Hydrogen in a spherical cavity with a screening cloud: hypervirial bounds

In atomic units, H = −½∇² − 1/r + 0.3 − 0.004r² acts in the 3D continuum region r < 5, with ψ = 0 at r = 5. The terms after the first two are the potential of a uniform cloud of charge −1 that fills the ball. Use moments of the density to locate E, the second level with ℓ = 1, and its force on the wall at r = R = 5, meaning −∂E/∂R at fixed potential. Levels are counted within that sector.

Bounds, including intermediate ones, are rounded outwards (lower ones down, upper ones up). Gaps come from the printed numbers.

With r = 5x and e = 50E, u = r × (radial function) obeys −u″ + Qu = eu, where Q = 2/x² − 10/x + 15 − 5x². Let ∫u² dx = 1 and w = u′(1)². For g(0) = 0, the commutator with g∂ + ∂g gives ⟨Dg⟩ = g(1)w, where Dg = ½g‴ + 2(e − Q)g′ − Q′g. So
  g = x: w = 2e + 10⟨1/x⟩ − 30 + 20⟨x²⟩
  g = x²: w = 4e⟨x⟩ − 4⟨1/x⟩ + 30 − 60⟨x⟩ + 30⟨x³⟩
  g = x³: w = 6e⟨x²⟩ − 5 + 50⟨x⟩ − 90⟨x²⟩ + 40⟨x⁴⟩
  g = x⁴: w = 8e⟨x³⟩ + 70⟨x²⟩ − 120⟨x³⟩ + 50⟨x⁵⟩
  g = x⁵: w = 10e⟨x⁴⟩ + 14⟨x²⟩ + 90⟨x³⟩ − 150⟨x⁴⟩ + 60⟨x⁶⟩
  g = x⁶: w = 12e⟨x⁵⟩ + 40⟨x³⟩ + 110⟨x⁴⟩ − 180⟨x⁵⟩ + 70⟨x⁷⟩
  g = x⁷: w = 14e⟨x⁶⟩ + 81⟨x⁴⟩ + 130⟨x⁵⟩ − 210⟨x⁶⟩ + 80⟨x⁸⟩
  g = x⁸: w = 16e⟨x⁷⟩ + 140⟨x⁵⟩ + 150⟨x⁶⟩ − 240⟨x⁷⟩ + 90⟨x⁹⟩
If Dg > 0 inside and g(1) ≤ 0, the two sides have opposite signs, so no level has that e. Dg is linear in e, so checking two energies excludes all between. The windows below are placed knowing the levels, from local-energy bounds.

g = x + 2x² − 105x³ + 441x⁴ − 720x⁵ + 520x⁶ − 139x⁷ has g(1) = 0 and
  x·Dg = e(2x + 8x² − 630x³ + 3528x⁴ − 7200x⁵ + 6240x⁶ − 1946x⁷) + 2 + 555x − 5370x² + 30260x³ − 96860x⁴ + 149741x⁵ − 89620x⁶ − 14010x⁷ + 36400x⁸ − 11120x⁹.
At e = 23 that is 2 + 601x − 5186x² + 15770x³ − 15716x⁴ − 15859x⁵ + 53900x⁶ − 58768x⁷ + 36400x⁸ − 11120x⁹, which stays above 0.48 on 0 < x < 1, coming closest near x = 0.64.
At e = 29 that is 2 + 613x − 5138x² + 11990x³ + 5452x⁴ − 59059x⁵ + 91340x⁶ − 70444x⁷ + 36400x⁸ − 11120x⁹, which stays above 1.1 on 0 < x < 1, coming closest near x = 0.30.
This excludes 23 ≤ e ≤ 29.

g = x − 3x² + 72x³ − 952x⁴ + 4077x⁵ − 8150x⁶ + 8455x⁷ − 4430x⁸ + 930x⁹ has g(1) = 0 and
  x·Dg = e(2x − 12x² + 432x³ − 7616x⁴ + 40770x⁵ − 97800x⁶ + 118370x⁷ − 70880x⁸ + 16740x⁹) + 22 − 480x + 3780x² − 16022x³ + 155080x⁴ − 820315x⁵ + 1898350x⁶ − 1990830x⁷ + 650800x⁸ + 425300x⁹ − 398700x¹⁰ + 93000x¹¹.
At e = 33 that is 22 − 414x + 3384x² − 1766x³ − 96248x⁴ + 525095x⁵ − 1329050x⁶ + 1915380x⁷ − 1688240x⁸ + 977720x⁹ − 398700x¹⁰ + 93000x¹¹, which stays above 1.5 on 0 < x < 1, coming closest near x = 0.57.
At e = 38 that is 22 − 404x + 3324x² + 394x³ − 134328x⁴ + 728945x⁵ − 1818050x⁶ + 2507230x⁷ − 2042640x⁸ + 1061420x⁹ − 398700x¹⁰ + 93000x¹¹, which stays above 1.3 on 0 < x < 1, coming closest near x = 0.32.
This excludes 33 ≤ e ≤ 38.

Local-energy bounds show that the second level is the only one between e = 38 and 77, with the next Δ ≈ 56.1 higher. For each degree of g, linear programs extend chains of excluded windows inwards from those two values until the steps become small, each aimed part of the way to the known level and checked exactly. On what is left, any g with g(1) = 1 puts w between the extremes of Dg.
degree | new windows | e ≥ | e ≤ | gap/Δ | w ≥ | w ≤ | seconds
4 | 0 | 38 | 77 | 0.70 | – | – | 0.04
6 | 0 | 38 | 77 | 0.70 | – | – | 0.07
8 | 0 | 38 | 77 | 0.70 | – | – | 0.09
10 | 4 | 45 | 77 | 0.57 | – | – | 0.2
12 | 13 | 47.8 | 49.6 | 0.032 | 97.7 | 101.1 | 0.6
14 | 16 | 48.60 | 48.74 | 0.0025 | 99.24 | 99.50 | 0.8
16 | 20 | 48.6472 | 48.6498 | 4.6e-5 | 99.3213 | 99.3264 | 1
The best of these give 0.972944 ≤ E ≤ 0.972996, and the force w/(2R³) = w/250 lies between 0.397285 and 0.397306.

The eigenfunction has e ≈ 48.65, ⟨1/x⟩ ≈ 2.510, ⟨x⟩ ≈ 0.5338 and ⟨x²⟩ ≈ 0.3465 (uncertified), so the first relation reads w ≈ 97.30 + 25.10 − 30.00 + 6.93 ≈ 99.3.